Lower bounds from spin-reflection positivity for a C₁₂H₁₂ hydrocarbon with one square in the Hubbard model

The molecule is C₁₂H₁₂, with the SMILES C=CC(=C)C(=C)C1=CC(=C)C1=C. Its 12 carbons, numbered in that order, have one π orbital each, and the 12 bonds are 1–2–3–4, 5–6, 7–8–9–10, 11–12, 3–5, 5–7, 7–11 and 9–11. The Hamiltonian is H = −Σ tᵢⱼhᵢⱼ + U Σ nᵢ↑nᵢ↓, where hᵢⱼ = Σσ (c†ᵢσ cⱼσ + h.c.) hops along a bond. The hopping tᵢⱼ is 0.9 on 2–3, 3–5, 5–7, 7–11, 8–9 and 9–11, and 1.1 on the other bonds, with U = 6.

E(M) is the lowest energy of this finite lattice model with 12 π electrons and Sᶻ = M, that is, with total spin at least M. We certify these energies and the spin gap.

Bounds are rounded outwards (lower ones down, upper ones up), unless marked ≈. Differences and percentages come from the printed numbers, and errors marked < are rounded up.

Atoms 1, 3, 6, 7, 9 and 12 form one sublattice, against six in the other, and we start from half the difference, M = 0. Exchange particles and holes for the down spins, with a sign on one sublattice. A state becomes a 924×924 matrix W, indexed by the occupations a of six up electrons and b of six down holes. H acts as L(W) = TW + WT + D∘W, where T is the spinless hopping, ∘ multiplies entries, and D(a, b) = 36 − 6a·b. The cross term is minus a Gram matrix.

Replacing a Hermitian W by |W| can't raise that term and changes no other, so some lowest state has W₀ ⪰ 0 (Lieb). If W ≻ 0 and L(W) ⪰ eW, then E(0) tr(W₀W) = tr(W₀L(W)) ≥ e tr(W₀W). This matrix form of Barta's bound needs only 924×924 factorizations for 853,776 amplitudes. The Hückel levels are ±2.3413, ±1.8882, ±1.2362, ±0.8702, ±0.7222 and ±0.5158. W = 1 has L(W) = 2T, so the lowest six give e ≈ 2×(−7.5739) = −15.1478. The best determinant found gives −3.8780 and a converged Lanczos vector −5.2822. Errors below are measured from the latter, as shares of the correlation energy between the two, 1.4042.

The matrix exp(−βT) is a projected spin-density-wave state, and multiplying its entries by exp(−gD), a Gutzwiller factor, keeps it positive. With tr W² = 1 and δ = 10⁻⁷ added to the diagonal, the largest e and the Rayleigh quotient bracket E(0) (a dash is below −100):

β | g = 0 | g = 0.05 | g = 0.1 | g = 0.2 | g = 0.3
0.15 | [−9.7, −2.9] | [−10.9, −2.4] | [−11.8, −1.8] | [−13.2, −1.1] | [−14.1, −0.6]
0.3 | [−7.3, −4.1] | [−7.8, −3.7] | [−9.3, −3.2] | [−11.6, −2.0] | [−13.1, −1.2]
0.4 | [−21, −4.0] | [−6.3, −4.2] | [−7.9, −3.8] | [−10.6, −2.5] | [−12.5, −1.5]
0.7 | [–, −2.5] | [−24, −4.1] | [−6.8, −4.58] | [−8.6, −3.7] | [−11.1, −2.4]
1.5 | [–, 1.1] | [−60, −2.2] | [−22, −4.1] | [−8.5, −4.77] | [−9.7, −3.4]
3 | [–, 2.7] | [−83, −1.1] | [−34, −3.5] | [−14.7, −4.81] | [−12.0, −3.7]

The best lower bound here, at β = 0.4 and g = 0.05, errs by 72%, and the best upper bound, at β = 3 and g = 0.2, by 34%. Lanczos vectors grown from W = 1 needn't be positive, so δ is tuned for their lower bounds.

steps | least eigenvalue of W | δ | E(0) ≥ | error | E(0) ≤ | error
4 | −0.01 | 0.03 | −7.50 | 158% | −4.193 | 78%
8 | −0.01 | 0.1 | −8.67 | 241% | −4.886 | 28%
12 | −0.01 | 0.1 | −10.93 | 402% | −5.212 | 5.0%
16 | −0.004 | 0.03 | −11.13 | 416% | −5.2763 | 0.42%
24 | −2×10⁻⁴ | 0.001 | −8.84 | 253% | −5.2822 | <0.008%
32 | −10⁻⁵ | 10⁻⁴ | −8.36 | 219% | −5.2822 | <0.008%

After 105 Lanczos steps, W's eigenvalues begin 0.502, 0.318, 0.281, 0.242 and 0.226, and four of the 924 are below 10⁻⁷. With δ = 10⁻¹⁰ it proves −5.2824 ≤ E(0) ≤ −5.2822, in 15 s. Other sectors go the same way.

M | size of W | free electrons | E(M) ≥ | E(M) ≤ | E(M) − E(M − 1)
0 | 924 | −15.1478 | −5.2824 | −5.2822 | –
1 | 792 | −14.1162 | −4.8725 | −4.8724 | [0.4097, 0.4100]
2 | 495 | −12.6718 | −4.3523 | −4.3522 | [0.5201, 0.5203]
3 | 220 | −10.9314 | −3.6811 | −3.6810 | [0.6711, 0.6713]
4 | 66 | −8.4590 | −2.8099 | −2.8098 | [0.8711, 0.8713]
5 | 12 | −4.6826 | −1.5340 | −1.5339 | [1.2758, 1.2760]
6 | 1 | 0.0000 | 0.0000 | 0.0000 | [1.5339, 1.5340]

So the ground state is a singlet, and the lowest state of higher spin is 0.4097 to 0.4100 above it, against 1.0316 for free electrons.